Beyond T2 with three-electron density matrices: cis-hex-3-ene-1,5-diyne (C₆H₄), (6e, 6o)

The model geometry is planar C2v, with these bond lengths in Å: C1–C2, C5–C6 1.20; C2–C3, C4–C5 1.41; C3–C4 1.33; C1–H1, C6–H4 1.05; C3–H2, C4–H3 1.09. Angles: C2–C1–H1 180°, C1–C2–C3 180°, C4–C5–C6 180°, C5–C6–H4 180°, H2–C3–C4 121°, C2–C3–C4 124°. Dihedral: C2–C3–C4–C5 0°. H is the Coulomb Hamiltonian of 6 electrons in the 6 natural orbitals of a ¹A₁ CASSCF/cc-pVDZ solution, with 17 inner orbitals (9 a₁, 8 b₂) kept full. This finite model is defined by its integrals in double precision, and its lower bounds say nothing about the continuum.

Orbitals (C2v labels; main atomic weights):
1 (b₁): π(C–C); C2/C5 2p 43%, C3/C4 2p 29%
2 (a₂): π(C1–C2, C5–C6); C2/C5 2p 51%, C1/C6 2p 44%
3 (b₁): π(C3–C4); C3/C4 2p 66%, C1/C6 2p 28%
4 (a₂): π*(C3–C4); C3/C4 2p 61%, C1/C6 2p 30%
5 (b₁): π*(C1–C2, C5–C6); C2/C5 2p 51%, C1/C6 2p 45%
6 (a₂): π*(C–C); C2/C5 2p 41%, C3/C4 2p 34%

The determinant Φ with occupations |222000⟩ lies at −229.3976 hartree. E is H's lowest singlet eigenvalue, in millihartree (mEh) from there, and −E will be called the correlation energy. How much of the gap that the two-electron conditions leave do the four three-electron conditions close, and which of them matter?

Energy bounds are rounded outwards (lower ones down, upper ones up). The gaps and percentages that follow come from the printed numbers.

⟨H⟩ is linear in the one- and two-electron density matrices (the moments), so its minimum under conditions that every state obeys is a lower bound, here certified in interval arithmetic. The minimizing moments are called the optimum. With annihilators a, occupations n = a†a and their total N, ⟨B†B⟩ ≥ 0 for any linear combination B of monomials aa (D), a†a† (Q) or a†a (G). For aaa (T1) or a†aa (T2), the three-electron terms cancel in ⟨B†B + BB†⟩ ≥ 0. The moments are spin-invariant, and obey the sum rules ⟨X(N − 6)⟩ = ⟨XS_z⟩ = 0 for X = 1 or a†a.

Full CI (92 ¹A₁ functions) gives a state Ψ with the leading weights |222000⟩ 0.898, |220200⟩ 0.029, |121101⟩ 0.013, |211110⟩ 0.012, |112011⟩ 0.0084, |112110⟩ 0.0063. Ψ proves E ≤ −75.3529 and is numerically exact, so a lower bound's gap to that is its own slack. With two-electron moments alone:
conditions | E ≥ | gap | gap over −E | seconds
DQG | −79.40 | 4.0471 | 5.4% | 0.06
DQG+T1 | −75.912 | 0.5591 | 0.74% | 0.1
DQG+T1+T2 | −75.3939 | 0.0410 | 0.054% | 0.4

T1 and T2 each ask only that a sum of two squares be positive. With three-electron moments as further unknowns, each square can be held positive alone: ⟨B†B⟩ ≥ 0 for B of type aaa (D3) and a†a†a† (Q3), which add up to T1, and a†aa (E3) and a†a†a (F3), which add up to T2. The sum rules, now also with X = a†a†aa, tie the 20 electron triples to the 15 pairs. The unknowns grow from 201 to 1,571, and the new conditions are matrices of these sizes, by spatial symmetry.
operators | a₂ | b₁
D3, Q3, spin 1/2 | 35 | 35
D3, Q3, spin 3/2 | 10 | 10
E3, F3, spin 1/2 | 108 | 108
E3, F3, spin 3/2 | 45 | 45

Each line below adds some of them to DQG+T1+T2. An eigenvalue is the least value of a condition's mean square over B with coefficients of norm 1, and the last column has those below −10⁻⁵ of the conditions left out, at the optimum found. That optimum is uncertified. Its three-electron moments do not enter ⟨H⟩ and need not be unique, so one violated inequality can sometimes be mended at no cost, even where the whole condition cannot.
added | E ≥ | gap over −E | share of the DQG+T1+T2 gap closed | seconds | eigenvalues
D3 and Q3 | −75.3939 | 0.054% | 0% | 3.4 | E3 −0.00093, F3 −0.00093
E3 | −75.3588 | 0.0078% | 86% | 9.4 | Q3 −0.00012, F3 −0.00014
F3 | −75.3592 | 0.0084% | 85% | 8.4 | D3 −0.00008, E3 −0.00010
E3 and F3 | −75.3541 | 0.0016% | 97% | 7.2 | –
all four | −75.3541 | 0.0016% | 97% | 6.5 | –

With D3 and Q3, the optimum violates E3, for example on orbitals 1 [π(C–C)], 2 [π(C1–C2, C5–C6)], 3 [π(C3–C4)], 4 [π*(C3–C4)], 5 [π*(C1–C2, C5–C6)] and 6 [π*(C–C)]. Take B₁ = a†₅↓a₅↑a₂↑, B₂ = a†₃↓a₅↑a₄↑, B₃ = a†₁↓a₅↑a₄↑ and B₄ = a†₁↓a₆↑a₅↑.
rounded mean of | Ψ | optimum
B₁†B₁ = n₂↑n₅↑(1−n₅↓) = n₂↑n₅↑ − n₂↑n₅↑n₅↓ | 0.008470 | 0.008504
B₂†B₂ = (1−n₃↓)n₄↑n₅↑ | 0.001191 | 0.001221
B₃†B₃ = (1−n₁↓)n₄↑n₅↑ | 0.000634 | 0.000657
B₄†B₄ = (1−n₁↓)n₅↑n₆↑ | 0.000408 | 0.000356
B₁†B₂ = −n₅↑a†₂↑a†₃↓a₅↓a₄↑ | 0.001982 | 0.002101
B₁†B₃ = n₅↑a†₁↓a†₂↑a₅↓a₄↑ | 0.001062 | 0.001048
B₁†B₄ = n₅↑a†₁↓a†₂↑a₆↑a₅↓ | −0.001516 | −0.001533
B₂†B₃ = −n₄↑n₅↑a†₁↓a₃↓ | 0.000147 | 0.000114
B₂†B₄ = n₅↑a†₁↓a†₄↑a₆↑a₃↓ | −0.000433 | −0.000213
B₃†B₄ = −(1−n₁↓)n₅↑a†₄↑a₆↑ | 0.000008 | 0.000024
For B = B₁ − B₂ − B₃ + 3B₄, the last column gives ⟨B†B⟩ = 0.008504 + 0.001221 + 0.000657 + 9×0.000356 − 2×0.002101 − 2×0.001048 − 6×0.001533 + 2×0.000114 + 6×0.000213 − 6×0.000024 = −0.000548, against 0.001627 in Ψ. T2 lets this pass, because the optimum's ⟨BB†⟩ is about 10, which makes up for it. Imposing this 4×4 block alone gains next to nothing.

The optima can be compared with Ψ. In this selection, n with no arrow counts both spins, and S is an orbital's spin.
rounded mean of | Ψ | all four | DQG+T1+T2 | DQG
n₁ | 1.952 | 1.952 | 1.952 | 1.950
n₂ | 1.942 | 1.942 | 1.942 | 1.941
n₃ | 1.894 | 1.894 | 1.894 | 1.889
n₄ | 0.114 | 0.114 | 0.114 | 0.117
n₅ | 0.055 | 0.055 | 0.055 | 0.057
n₆ | 0.042 | 0.042 | 0.042 | 0.047
a†₄↑a†₄↓a₃↓a₃↑ | −0.168 | −0.168 | −0.168 | −0.167
a†₅↑a†₅↓a₂↓a₂↑ | −0.073 | −0.073 | −0.073 | −0.072
a†₄↑a†₄↓a₂↓a₂↑ | −0.051 | −0.051 | −0.052 | −0.069
S₄·S₆ | −0.013 | −0.013 | −0.013 | −0.011
S₁·S₃ | −0.011 | −0.011 | −0.011 | −0.010

So −75.3541 ≤ E ≤ −75.3529. The three-electron conditions divide the gap by about 0.0410/0.0012 = 34, for 16 times the run time.